3-state Potts model on the kagome lattice, with J₁, J₂, J₃ and J₃′

The infinite kagome lattice consists of the integer points (x, y) with x and y not both even, with metric R² = x² + xy + y². Each site has one of 3 colours s, and H = Σ J δ(sᵢ, sⱼ), counting each pair once, with couplings labelled by symmetry class.

class | R² | example | pairs per site
1 | 1 | (1,0) to (0,1) | 2
2 | 3 | (−1,0) to (0,1) | 2
3 | 4 | (0,1) to (2,1), a site at its midpoint | 2
3′ | 4 | (−1,0) to (1,0), no site at its midpoint | 1

Bound the ground-state energy per site, E₀, for (J₁, J₂, J₃, J₃′) = (2, 1, 1, −2), (4, 2, 1, 2), (−20, 5, 2, 5), (−6, 2, 1, 1), (−3, 2, −1, 3) and (4, 2, 2, 1).

With spatial averages P = ⟨δ(sᵢ, sⱼ)⟩, the energy per site is E = 2J₁P₁ + 2J₂P₂ + 2J₃P₃ + J₃′P₃′. An inequality that holds in every state of a small cluster can be averaged over all the cluster's symmetry images. That makes it a linear constraint on these moments in any configuration, periodic or not. Below, a, b, c, … are the values on a cluster's sites, in order, and brackets give the classes of their pairs. Each step adds a constraint that the last optimum violates, and minimizes E again. The steps were picked from a wider search, with the final certificate known.

For (2, 1, 1, −2), E = 4P₁ + 2P₂ + 2P₃ − 2P₃′. Term by term, E ≥ −2 at the moments (P₁, P₂, P₃, P₃′) = (0, 0, 0, 1).
On the rectangle a (1,0), b (0,1), c (2,1), d (1,2) [ab, cd in class 1; ac, bd in 2; ad, bc in 3], unit weights give ⟨Σ N²⟩ = 4 + 4P₁ + 4P₂ + 4P₃ ≥ 4+1+1, or L₁ = −1 + 2P₁ + 2P₂ + 2P₃ ≥ 0. Here N is the total weight of the sites of one colour, and 3 integers with a given sum have the least Σ N² when as equal as possible. It was −1 at the last optimum; now linear programming gives E ≥ −1 at (0, 0, 1/2, 1).
On the 4-site cluster a (1,0), b (0,1), c (1,1), d (2,1) [ab, ac, bc, cd in 1; ad in 2; bd in 3], unit weights give ⟨Σ N²⟩ = 4 + 8P₁ + 2P₂ + 2P₃ ≥ 4+1+1, or L₂ = −1 + 4P₁ + P₂ + P₃ ≥ 0. It was −1/2; now E ≥ −2/3 at (1/6, 0, 1/3, 1).
On (−1,0), (1,0), (0,1) [bc in 1; ac in 2; ab in 3′], weights 1, −1, 1 give ⟨Σ N²⟩ = 3 − 2P₁ + 2P₂ − 2P₃′ ≥ 1, or L₃ = 1 − P₁ + P₂ − P₃′ ≥ 0. It was −1/6, but (1/6, 1/6, 1/6, 1) still reaches −2/3.
On a (1,0), b (0,1), c (1,1), d (2,1), e (1,2) [ab, ac, bc, cd, ce, de in 1; ad, be in 2; ae, bd in 3], unit weights give ⟨Σ N²⟩ = 5 + 12P₁ + 4P₂ + 4P₃ ≥ 4+4+1, or L₄ = −1 + 3P₁ + P₂ + P₃ ≥ 0. It was −1/6; now E ≥ −1/2 at (1/4, 1/4, 0, 1).
The certificate is E + 1/2 = (1/2)L₃ + (3/2)L₄ + (1/2)P₃ + (3/2)(1 − P₃′), in which no term is negative. From above, a search of periodic cells suggests colour 1 at (1,0), (3,0), (1,1), (3,3); colour 2 at (0,1), (1,2), (3,2), (0,3); otherwise colour 3, with periods (4,0), (0,4) (12-site 2×2 cell). Per cell 6 of 24, 6 of 24, 0 of 24 and 12 of 12 pairs are alike, which matches the optimum, so E₀ = −1/2.
Relative to the ordering energy (a uniformly random configuration’s energy minus this one’s), 2 + 1/2 = 5/2, the gap went 60%, 20%, 6.7%, 6.7%, 0, and dropping one constraint reopens it to 6.7% (L₄). Dropping just L₃ costs nothing. For general couplings the multipliers are (3J₂ − J₁)/2 on L₃, (J₁ + J₂)/2 on L₄, (4J₃ − J₁ − J₂)/2 on P₃ and (J₁ − 3J₂ − 2J₃′)/2 on (1 − P₃′). Varying J₂ alone, the proof holds for 2/3 ≤ J₂ ≤ 2. Above 2 the structure is beaten by colour 1 at (1,1); colour 2 at (0,1); otherwise colour 3, with periods (2,0), (0,2) (3-site cell), with moments (0, 0, 1, 1).

For (4, 2, 1, 2), E = 8P₁ + 4P₂ + 2P₃ + 2P₃′. With L₁ to L₄, E ≥ 2 at (0, 0, 1, 0).
On a (0,−1), b (−1,0), c (1,0), d (−1,1), e (0,1) [ab, bd, ce, de in 1; ac, ad, be, cd in 2; ae, bc in 3′], unit weights give ⟨Σ N²⟩ = 5 + 8P₁ + 8P₂ + 4P₃′ ≥ 4+4+1, or L₅ = −1 + 2P₁ + 2P₂ + P₃′ ≥ 0. It was −1; now E ≥ 3 at (0, 1/2, 1/2, 0).
On a (0,−1), b (−1,0), c (1,0), d (−1,1), e (0,1), with [ab] for δ(a, b), add these lines, whose means follow the arrows:
  2([ab] + [bd] + [ce] + [de]) → 8P₁
  2[be] + [ac] + [ad] + [cd] → 5P₂
  2([ae] + [bc]) → 4P₃′
Over 3⁵ states the least sum is 3, so L₆ = −3 + 8P₁ + 5P₂ + 4P₃′ ≥ 0. It was −1/2, but (1/6, 1/3, 1/6, 0) still reaches 3.
On a (1,−1), b (1,0), c (−1,1), d (0,1), e (1,1) [ab, bd, be, cd, de in 1; ad, bc in 2; ae, ce in 3; ac in 3′], unit weights give ⟨Σ N²⟩ = 5 + 10P₁ + 4P₂ + 4P₃ + 2P₃′ ≥ 4+4+1, or L₇ = −2 + 5P₁ + 2P₂ + 2P₃ + P₃′ ≥ 0. It was −1/6; now E ≥ 28/9 at (1/9, 1/3, 1/3, 1/9).
The certificate is E − 28/9 = (2/3)L₄ + (4/9)L₅ + (2/9)L₆ + (2/3)L₇. Take colour 1 where 2x − y ≡ 0, 2, 4, 7, 11, 15 mod 18; colour 2 for 3, 6, 8, 10, 13, 17; otherwise colour 3 (27-site cell). Per cell 6 of 54, 18 of 54, 18 of 54 and 3 of 27 pairs are alike, which matches the optimum, so E₀ = 28/9.
Relative to the ordering energy, 16/3 − 28/9 = 20/9, the gap went 50%, 5.0%, 5.0%, 0, and dropping one constraint reopens it to 2.0% (L₄), 5.0% (L₅), 5.0% (L₆) or 5.0% (L₇). As P₂ = 1/3 + (4/3)L₅ − (1/3)L₆, any configuration within ε of E₀ has 1/3 − (3/2)ε ≤ P₂ ≤ 1/3 + 3ε.

For (−20, 5, 2, 5), E = −40P₁ + 10P₂ + 4P₃ + 5P₃′. With L₁ to L₇, E ≥ −40 at (1, 0, 0, 0).
On (1,0), (−1,1), (0,1) [ac, bc in 1; ab in 2], weights 1, 1, −1 give ⟨Σ N²⟩ = 3 − 4P₁ + 2P₂ ≥ 1, or L₈ = 1 − 2P₁ + P₂ ≥ 0. It was −1; now E ≥ −30 at (1, 1, 0, 0).
On the sites of L₃, weights 1, 1, −1 give ⟨Σ N²⟩ = 3 − 2P₁ − 2P₂ + 2P₃′ ≥ 1, or L₉ = 1 − P₁ − P₂ + P₃′ ≥ 0. It was −1; now E ≥ −25 at (1, 1, 0, 1).
On (0,1), (1,1), (2,1) [ab, bc in 1; ac in 3], weights 1, −1, 1 give ⟨Σ N²⟩ = 3 − 4P₁ + 2P₃ ≥ 1, or L₁₀ = 1 − 2P₁ + P₃ ≥ 0. It was −1; now E ≥ −22 at (2/3, 1/3, 1/3, 0).
On a (3,0), b (0,1), c (1,1), d (1,3) [bc in 1; ac in 2; cd in 3; ab, ad, bd in a further class 4, with R² = 7], weights 1, 1, −1, 1 give ⟨Σ N²⟩ = 4 − 2P₁ − 2P₂ − 2P₃ + 6P₄ ≥ 1+1, or 1 − P₁ − P₂ − P₃ + 3P₄ ≥ 0. On a (0,−1), b (−1,0), c (1,0), d (−2,1), e (0,1) [ab, bd, ce in 1; ac, be in 2; ad, de in 3; ae, bc in 3′; cd in 4], weights 1, −1, −1, 1, 1 give ⟨Σ N²⟩ = 5 − 6P₁ − 4P₂ + 4P₃ + 4P₃′ − 2P₄ ≥ 1, or 2 − 3P₁ − 2P₂ + 2P₃ + 2P₃′ − P₄ ≥ 0. Adding these two with weights 1 and 3 cancels P₄ and leaves L₁₁ = 7 − 10P₁ − 7P₂ + 5P₃ + 6P₃′ ≥ 0. It was −1/3; now E ≥ −87/4 at (3/4, 1/2, 1/2, 1/4).
The certificate is E + 87/4 = (63/4)L₈ + (1/2)L₉ + (1/4)L₁₀ + (3/4)L₁₁. Take colour 1 at (1,−2), (0,−1), (1,−1), (2,−1), (−1,0), (1,0), (−2,1), (−1,1), (0,1), (1,1), (−1,2), (3,3); colour 2 at (3,−1), (3,0), (5,0), (2,1), (3,1), (4,1), (5,1), (3,2), (−2,3), (1,6), (0,7), (1,7); otherwise colour 3, with periods (4,4), (−4,8) (36-site 2√3×2√3 cell). Per cell 54 of 72, 36 of 72, 36 of 72 and 9 of 36 pairs are alike, which matches the optimum, so E₀ = −87/4.
Relative to the ordering energy, −7 + 87/4 = 59/4, the gap went 124%, 56%, 22%, 1.7%, 0, and dropping one constraint reopens it to 97% (L₈), 0.56% (L₉), 0.34% (L₁₀) or 1.7% (L₁₁). The simpler choice of colour 1 at (1,−1), (2,−1), (1,0), (0,1), (1,1), (−1,2); colour 2 at (3,0), (2,1), (3,1), (1,2), (−1,3), (0,3); otherwise colour 3, with periods (4,−4), (2,4) (18-site cell) has moments (2/3, 1/3, 5/12, 0), so the certificate's nonzero terms are L₁₀ = 1/12 and L₁₁ = 1/12, and it lies (1/4)·(1/12) + (3/4)·(1/12) = 1/12 above the lower bound.

For (−6, 2, 1, 1), E = −12P₁ + 4P₂ + 2P₃ + P₃′. With L₁ to L₁₁, E ≥ −6 at (9/14, 2/7, 2/7, 0).
The certificate is E + 6 = 4L₈ + 2L₁₀ + P₃′. Take colour 1 at (3,0), (0,1), (1,3); colour 2 at (1,1), (2,1), (1,2); otherwise colour 3, with periods (2,2), (−2,4) (9-site √3×√3 cell). Per cell 9 of 18, 0 of 18, 0 of 18 and 0 of 9 pairs are alike, and the moments are (1/2, 0, 0, 0), so E₀ = −6.
Relative to the ordering energy, −5/3 + 6 = 13/3, dropping one constraint reopens the gap to 92% (L₈) or 7.7% (L₁₀). The simpler choice of colour 1 everywhere has moments (1, 1, 1, 1), so the certificate's nonzero term is P₃′ = 1, and it lies 1 above the lower bound.

For (−3, 2, −1, 3), E = −6P₁ + 4P₂ − 2P₃ + 3P₃′. With L₁ to L₁₁, E ≥ −5 at (1/2, 0, 1, 0).
On (1,0), (3,0), (1,2) [ac, bc in 3; ab in 3′], weights 1, 1, −1 give ⟨Σ N²⟩ = 3 − 4P₃ + 2P₃′ ≥ 1, or L₁₂ = 1 − 2P₃ + P₃′ ≥ 0. It was −1; now E ≥ −4 at (1/2, 0, 1/2, 0).
On a (1,−1), b (1,0), c (−1,1), d (0,1), e (1,1), add:
  −([bd] + [be] + [de]) → −3P₁
  2([ad] + [bc]) → 4P₂
  −2([ae] + [ce]) → −4P₃
  2[ac] → 2P₃′
Over 3⁵ states the least sum is −3, so L₁₃ = 3 − 3P₁ + 4P₂ − 4P₃ + 2P₃′ ≥ 0. It was −1/2; now E ≥ −19/5 at (3/5, 1/5, 1/2, 0).
On a (1,−2), b (−1,−1), c (0,−1), d (1,−1), e (2,−1), f (−1,0), g (1,0), k (−2,1), l (−1,1), m (0,1), o (1,1), p (−1,2), add:
  −([ac] + [ad] + [bc] + [bf] + [de] + [eg] + [fk] + [go] + [kl] + [lp] + [mo] + [mp]) → −12P₁
  [ab] + [ae] + [bk] + [cg] + [cl] + [df] + [dm] + [eo] + [fm] + [gl] + [kp] + [op] → 12P₂
  −([af] + [ag] + [bd] + [bl] + [ce] + [ck] + [do] + [em] + [fp] + [gp] + [km] + [lo]) → −12P₃
  2([cm] + [dl] + [fg]) → 6P₃′
Over 3¹² states the least sum is −10, so L₁₄ = 5 − 6P₁ + 6P₂ − 6P₃ + 3P₃′ ≥ 0. It was −2/5; now E ≥ −11/3 at (2/3, 1/3, 1/2, 0).
The certificate is E + 11/3 = 2L₈ + (1/3)L₁₄ + 2P₃′. Take colour 1 at (1,0), (0,1), (1,1), (1,2), (1,3), (2,3); otherwise colour 2, with periods (4,0), (0,4) (12-site 2×2 cell). Per cell 16 of 24, 8 of 24, 12 of 24 and 0 of 12 pairs are alike, which matches the optimum, so E₀ = −11/3.
Relative to the ordering energy, −1/3 + 11/3 = 10/3, the gap went 40%, 10%, 4.0%, 0, and dropping one constraint reopens it to 13% (L₈) or 4.0% (L₁₄). For general couplings the multipliers are −2J₁ − 2J₂ on L₈, −J₁ − 2J₂ − J₃ on L₁₂, (J₁ + 2J₂)/3 on L₁₄ and J₃ + J₃′ on P₃′. Varying J₂ alone, the proof holds for 3/2 ≤ J₂ ≤ 2.

For (4, 2, 2, 1), E = 8P₁ + 4P₂ + 4P₃ + P₃′. With L₁ to L₁₄, E ≥ 13/4 at (1/4, 1/8, 1/8, 1/4).
On the sites of L₁₄, add:
  [ac] + [ad] + [bc] + [bf] + [cd] + [cf] + [de] + [dg] + [eg] + [fk] + [fl] + [gm] + [go] + [kl] + [lm] + [lp] + [mo] + [mp] → 18P₁
  [ab] + [ae] + [bk] + [cg] + [cl] + [df] + [dm] + [eo] + [fm] + [gl] + [kp] + [op] → 12P₂
  [af] + [ag] + [bd] + [bl] + [ce] + [ck] + [do] + [em] + [fp] + [gp] + [km] + [lo] → 12P₃
  [cm] + [dl] + [fg] → 3P₃′
Over 3¹² states the least sum is 9, so L₁₅ = −3 + 6P₁ + 4P₂ + 4P₃ + P₃′ ≥ 0. It was −1/4; now E ≥ 17/5 at (1/5, 1/5, 1/5, 1/5).
The certificate is E − 17/5 = (4/5)L₄ + (2/5)L₇ + (3/5)L₁₅. Take colour 1 at (0,−1), (1,0), (3,0), (5,0), (−4,1), (0,1), (5,1), (−1,3), (1,3); colour 2 at (2,−1), (−3,0), (−1,0), (−1,1), (1,1), (3,1), (4,1), (5,2), (0,3); otherwise colour 3, with periods (2,4), (6,−6) (27-site cell). Per cell 12 of 54, 12 of 54, 6 of 54 and 9 of 27 pairs are alike, and the moments are (2/9, 2/9, 1/9, 1/3), so 17/5 ≤ E₀ ≤ 31/9. The gap, (2/5)·(1/9) = 2/45, comes from L₇ = 1/9. The search did not close it.
Relative to the ordering energy, 17/3 − 31/9 = 20/9, the gap went 8.8%, 2.0%, and dropping one constraint widens it to 7.1% (L₄), 5.0% (L₇) or 8.8% (L₁₅). The simpler choice of colour 1 where 3x + y ≡ 1, 3 mod 8; colour 2 for 2, 5, 6; otherwise colour 3 (12-site cell) has moments (1/4, 1/6, 1/12, 1/2), so the certificate's nonzero term is L₇ = 1/4, and it lies (2/5)·(1/4) = 1/10 above the lower bound.

The searches whose results were kept took 2 s.